Particular solutions in a notched heptagon

The vertices are A(0, 0), B(7, 1), C(5, 2), D(7, 2), E(5, 6), F(3, 7) and G(0, 3), anticlockwise. Enclose the lowest eigenvalues of the continuum −∇² with hard walls.

Bounds are rounded outwards (lower ones down, upper ones up), and the relative error ε is rounded up.

In polar coordinates about a corner, with θ = 0 on the next side and continuous across the polygon, write [ν] = J_ν(0.825r) sin νθ. If ν is a multiple of 180°/angle, this vanishes on both adjacent sides. The sum u of the terms below solves −∇²u = 0.825²u exactly, and is fitted to be small on the walls. Every fit starts from an accurate finite-element estimate of the level.

corner | angle | terms | r, θ at (3, 3) | value there
A | 81.87° | −2.86[2.199] | 4.243, 36.9° | −1.322
B | 34.70° | −2.55[5.188] | 4.472, 0.0° | 0
C | 333.43° | 0.91[0.540] − 0.02[1.080] − 1.36[1.620] + 0.14[2.159] + 2.22[2.699] − 0.92[3.239] | 2.236, 153.4° | 1.268
D | 63.43° | 1[2.838] | 4.123, 49.4° | 0.258
E | 143.13° | 0.91[1.258] − 1.38[2.515] − 0.74[3.773] | 3.606, 82.9° | 0.739
F | 100.30° | −1.74[1.795] − 0.74[3.589] | 4.000, 36.9° | −0.875
G | 143.13° | 1.37[1.258] − 1.21[2.515] + 0.58[3.773] | 3.000, 90.0° | 0.931

side | u at its midpoint, corner by corner | proved bound on its size along the side
AB | 0.175 − 0.334 + 0.189 + 0.120 − 0.126 = 0.024 | 0.025
BC | −0.0613 − 0.0207 + 0.2303 + 0.3975 − 0.5577 = −0.0119 | 0.013
CD | −0.0621 + 0.0009 + 0.2745 + 0.2400 − 0.4378 = 0.0155 | 0.020
DE | 0.401 − 0.037 − 0.179 − 0.222 + 0.040 = 0.003 | 0.021
EF | 0.659 − 0.008 − 1.135 + 0.145 + 0.360 = 0.021 | 0.032
FG | −0.580 + 0.594 − 0.037 + 0.291 − 0.270 = −0.002 | 0.036
GA | −0.7447 + 0.9084 − 0.0242 − 0.0368 − 0.1036 = −0.0009 | 0.016

On the disc of radius 2.2 about (3, 3), the angular mean of u is 0.999 J₀(0.825r), whose square integrates to 0.999²π×2.2²(J₀² + J₁²), with J₀ = 0.331 and J₁ = 0.582 at the rim. So ‖u‖ ≥ 2.60. Then ε = (wall maximum)√area/‖u‖ ≤ 0.036√31.5/2.60 ≤ 0.078, and Moler–Payne puts a level between 0.825²/(1 ± ε), in [0.631, 0.739]. It is λ₁, since finite elements prove λ₂ ≥ 1.44. Longer sums, with the wavenumber refitted, give:

terms | relative error ε | lower | upper | time
24 | 0.033 | 0.661 | 0.707 | 0.5 s
32 | 0.0044 | 0.6809 | 0.6870 | 0.6 s
40 | 0.0026 | 0.6821 | 0.6858 | 0.8 s
48 | 0.0011 | 0.6831 | 0.6847 | 0.9 s

With one corner left out and all 40 terms placed at the others, ε is 0.89 without C (ν = 0.540), 0.024 without G (ν = 1.258), 0.019 without E (ν = 1.258), 0.0031 without D (ν = 2.838), 0.0026 without A (ν = 2.199), 0.0024 without B (ν = 5.188) and 0.0021 without F (ν = 1.795).

Higher levels are enclosed in the same way, and numbered by finite-element bounds on their neighbours.

level | the one before ≤ | the next ≥ | ε, 48 terms | enclosure
2 | 0.684 | 1.88 | 0.00047 | 1.4540 to 1.4555
3 | 1.46 | 2.57 | 0.0047 | 1.920 to 1.940
4 | 1.94 | 2.85 | 0.00055 | 2.6115 to 2.6144